Local energies for a lattice exciton on two tetrahedra that share a corner

The bonds ⟨ij⟩ are 1–2, 1–3, 1–4, 2–3, 2–4, 3–4, 4–5, 4–6, 4–7, 5–6, 5–7, 6–7. An electron hops with amplitude −t and a hole with −t′. They have energy U on the same site and V on bonded sites. Enclose the lowest eigenvalue E₀ for
  (a) t = 1; t′ = 4; U = −12; V = −2
  (b) t = 1; t′ = 4; U = −3; V = 0

Bounds are rounded outwards (lower ones down, upper ones up). Percentages come from the rounded numbers as printed.

(a) Let ψ depend on the particles' sites, in the order named. No off-diagonal element is positive, so by Perron–Frobenius some ground state is nonnegative and has every symmetry. Up to the site permutations (1 5 2 6 3 7) and (1 2), the amplitudes (with their weights) are ψ₁ on [1,1] (6), ψ₂ on [1,2] (12), ψ₃ on [1,4] (6), ψ₄ on [1,5] (18), ψ₅ on [4,1] (6), ψ₆ on [4,4] (1). The weight w counts the configurations that share an amplitude. H is symmetric for the squared norm Σ wψ², and ⟨H⟩ = Σ wψ(Hψ)/Σ wψ². On the amplitudes, H acts as
  (Hψ)₁ = −12ψ₁ − 10ψ₂ − 4ψ₃ − ψ₅
  (Hψ)₂ = −5ψ₁ − 7ψ₂ − 4ψ₃ − ψ₅
  (Hψ)₃ = −4ψ₁ − 8ψ₂ − 4ψ₃ − 12ψ₄ − ψ₆
  (Hψ)₄ = −4ψ₃ − 10ψ₄ − ψ₅
  (Hψ)₅ = −ψ₁ − 2ψ₂ − 3ψ₄ − 10ψ₅ − 4ψ₆
  (Hψ)₆ = −6ψ₃ − 24ψ₅ − 12ψ₆
The row sums are −27, −17, −29, −15, −20, −42, so E₀ ≥ −42 (Gershgorin).

For any positive ψ, the lowest level is a weighted average of the entry-by-entry ratios Hψ/ψ, as the overlap of ψ with that nonnegative ground state shows. So the least ratio is a lower bound (Barta), while ⟨H⟩ is an upper bound. ψ = (3, 2, 3, 1, 2, 5) gives Hψ = (−70, −43, −57, −24, −50, −126), with ratios of about −23.33, −21.5, −19, −24, −25, −25.2. The least gives E₀ ≥ −126/5 = −25.2, and ⟨H⟩ = (−1260 − 1032 − 1026 − 432 − 600 − 630)/(54 + 48 + 54 + 18 + 24 + 25) = −4980/223 ≤ −22.3318.

ψ = (6, 4, 5, 2, 6, 15) gives Hψ = (−138, −84, −115, −46, −140, −354), with ratios of about −23, −21, −23, −23, −23.33, −23.6. The least gives E₀ ≥ −118/5 = −23.6, and ⟨H⟩ = (−4968 − 4032 − 3450 − 1656 − 5040 − 5310)/(216 + 192 + 150 + 72 + 216 + 225) = −8152/357 ≤ −22.8347.

ψ = (26, 16, 23, 10, 33, 85) gives Hψ = (−597, −367, −529, −225, −758, −1950), with ratios of about −22.96, −22.94, −23, −22.5, −22.97, −22.94. The least gives E₀ ≥ −23, and ⟨H⟩ = (−93132 − 70464 − 73002 − 40500 − 150084 − 165750)/(4056 + 3072 + 3174 + 1800 + 6534 + 7225) ≤ −22.9276.

Hence −23 ≤ E₀ ≤ −22.9276, a gap of 0.66% of the trial energy's depth below the best unsymmetrized configuration (at −12). Numerically (uncertified) E₀ ≈ −22.9287, so the lower bound has 98% of the slack.

(b) Now
  (Hψ)₁ = −3ψ₁ − 10ψ₂ − 4ψ₃ − ψ₅
  (Hψ)₂ = −5ψ₁ − 5ψ₂ − 4ψ₃ − ψ₅
  (Hψ)₃ = −4ψ₁ − 8ψ₂ − 2ψ₃ − 12ψ₄ − ψ₆
  (Hψ)₄ = −4ψ₃ − 10ψ₄ − ψ₅
  (Hψ)₅ = −ψ₁ − 2ψ₂ − 3ψ₄ − 8ψ₅ − 4ψ₆
  (Hψ)₆ = −6ψ₃ − 24ψ₅ − 3ψ₆
The row sums are −18, −15, −27, −15, −18, −33, so E₀ ≥ −33.

ψ = (2, 2, 3, 2, 3, 6) gives Hψ = (−41, −35, −60, −35, −60, −108), with ratios −20.5, −17.5, −20, −17.5, −20, −18. The least gives E₀ ≥ −41/2 = −20.5, and ⟨H⟩ = (−492 − 840 − 1080 − 1260 − 1080 − 648)/(24 + 48 + 54 + 72 + 54 + 36) = −75/4 = −18.75.

ψ = (7, 6, 9, 5, 10, 19) gives Hψ = (−127, −111, −173, −96, −190, −351), with ratios of about −18.14, −18.5, −19.22, −19.2, −19, −18.47. The least gives E₀ ≥ −173/9 ≥ −19.2223, and ⟨H⟩ = (−5334 − 7992 − 9342 − 8640 − 11400 − 6669)/(294 + 432 + 486 + 450 + 600 + 361) ≤ −18.8246.

ψ = (25, 22, 35, 20, 38, 71) gives Hψ = (−473, −413, −657, −378, −717, −1335), with ratios of about −18.92, −18.77, −18.77, −18.9, −18.87, −18.80. The least gives E₀ ≥ −18.92, and ⟨H⟩ = (−70950 − 109032 − 137970 − 136080 − 163476 − 94785)/(3750 + 5808 + 7350 + 7200 + 8664 + 5041) ≤ −18.8372.

Hence −18.92 ≤ E₀ ≤ −18.8372, a gap of 0.52% of the trial energy's depth below the best unsymmetrized configuration (at −3). Numerically E₀ ≈ −18.8374, so the lower bound has over 99% of the slack.